The form factor and mean inverse radius of an exciton in Haken's polaron potential, for l = 0

One particle moves in the 3D continuum with H = −½∇² + V, where V = −1/r − exp(−r/2)/(2r) − exp(−r)/(2r). Its lowest state with angular momentum l = 0 is ψ, with energy E₀. Enclose the form factor F = ⟨sin(qr)/(qr)⟩ at q = 2 and the mean inverse radius ⟨1/r⟩, using trial functions that are exp(−κr) times a polynomial of n terms. Bounds are rounded outwards. Widths are taken from the printed bounds; other table entries, intermediate steps and diagnostics use unrounded values.

The bound τ is rounded up, except where it multiplies another number. The table's energies E are rounded up too.

The exponentials are at most 1, so V ≥ −2/r, and the second l = 0 level is at least that Coulomb problem's, β = −1/2.

Take the radial trial function φ = (1 + r/50)g, with g = exp(−2r). Averages over the density g²r² are [rᵏ exp(−μr)] = 32(k + 2)!/(4 + μ)^(k + 3). Hφ = hg, with h = 49/(50r) − 97/50 − r/25 + (−1/(2r) − 1/100) exp(−r/2) + (−1/(2r) − 1/100) exp(−r). The squared norm is 1 + 3/100 + 3/10000 = 10303/10000, while [(1 + r/50)h] ≈ −1.47467 and [h²] ≈ 2.11487. So E ≈ −1.4313, which before rounding leaves the variance σ² ≈ 0.0040602. By Temple and Eckart, φ's angle to ψ has tan θ ≤ τ = σ/(β − E) = 0.063720/0.93130 ≈ 0.068421.

Expanding ⟨ψ|A|φ⟩ about either state shows that their means differ by at most τ(Δ + Δ_ψ), where Δ and Δ_ψ are the standard deviations of A in φ and ψ. For A = sin(2r)/(2r), φ has ⟨A⟩ = 4088576/6439375 ≈ 0.6349 and ⟨A²⟩ = 40805/82424, so Δ = 0.3032. The gap limits ψ's spread: Aψ's excited part has the energy ½⟨A′²⟩, so Δ_ψ² ≤ ⟨A′²⟩/(2(β − E)) ≤ 0.7328², as |A′| ≤ 1. So ⟨A⟩ ≤ 0.6349 + 0.06842×(0.3032 + 0.7328) < 0.7059, and likewise ⟨A⟩ ≥ 0.564.

For A = 1/r, φ has ⟨A⟩ = 20403/10303 ≈ 1.980 and ⟨A²⟩ = 80804/10303, so Δ = 1.980. For l = 0, the kinetic energy T obeys T/2 − 2/r ≥ −4, so T ≤ 2(H + 4), and Hardy's 1/r² ≤ 8T gives Δ_ψ² ≤ 41.10 − ⟨A⟩² ≤ 6.179², with the lower bound found next. So ⟨A⟩ ≤ 1.980 + 0.06842×(1.980 + 6.179) ≈ 2.539. From below, A ≥ 0 is enough (Weinhold): ⟨A⟩ ≥ ⟨ψ|A|φ⟩²/1.980 ≥ (1.980 − 0.06842×1.980)²/(1.980(1 + τ²)) ≈ 1.710.

Each row takes the round κ with the least τ, in a range set by a numerical estimate of ⟨r⟩, with round coefficients up to n = 2 and Ritz vectors beyond, all evaluated in exact rationals. The times leave out the search:
n | κ | ms | E | σ | τ | F in φ | in ψ | ⟨1/r⟩ in φ | in ψ
1 | 2 | 0.5 | −1.43012 | 0.0810 | 0.0871 | 0.6400 | [0.550, 0.730] | 2.000 | [1.65, 2.72]
2 | 2 | 1 | −1.43129 | 0.0637 | 0.0685 | 0.6349 | [0.564, 0.706] | 1.980 | [1.71, 2.54]
3 | 2 | 3 | −1.43320 | 0.0114 | 0.0122 | 0.6156 | [0.602, 0.629] | 1.926 | [1.87, 2.03]
4 | 2 | 4 | −1.43320 | 0.00532 | 0.00571 | 0.6156 | [0.609, 0.622] | 1.926 | [1.903, 1.972]
6 | 9/4 | 8 | −1.43320 | 0.000313 | 0.000336 | 0.61559 | [0.61524, 0.61595] | 1.9260 | [1.9246, 1.9287]
8 | 9/4 | 15 | −1.43320 | 1.36×10⁻⁵ | 1.46×10⁻⁵ | 0.615593 | [0.615577, 0.615609] | 1.92599 | [1.92593, 1.92611]

The last intervals are 0.0052% and 0.0093% of their middles wide. Finite differences (uncertified) give F = 0.6156 and ⟨1/r⟩ = 1.926, and the rest of the spectrum from −0.21, so β keeps 76% of the gap. The worked φ's true tan θ is 0.034, against 0.069. For F, the true Δ_ψ is 0.316, against the last row's bound of 0.732.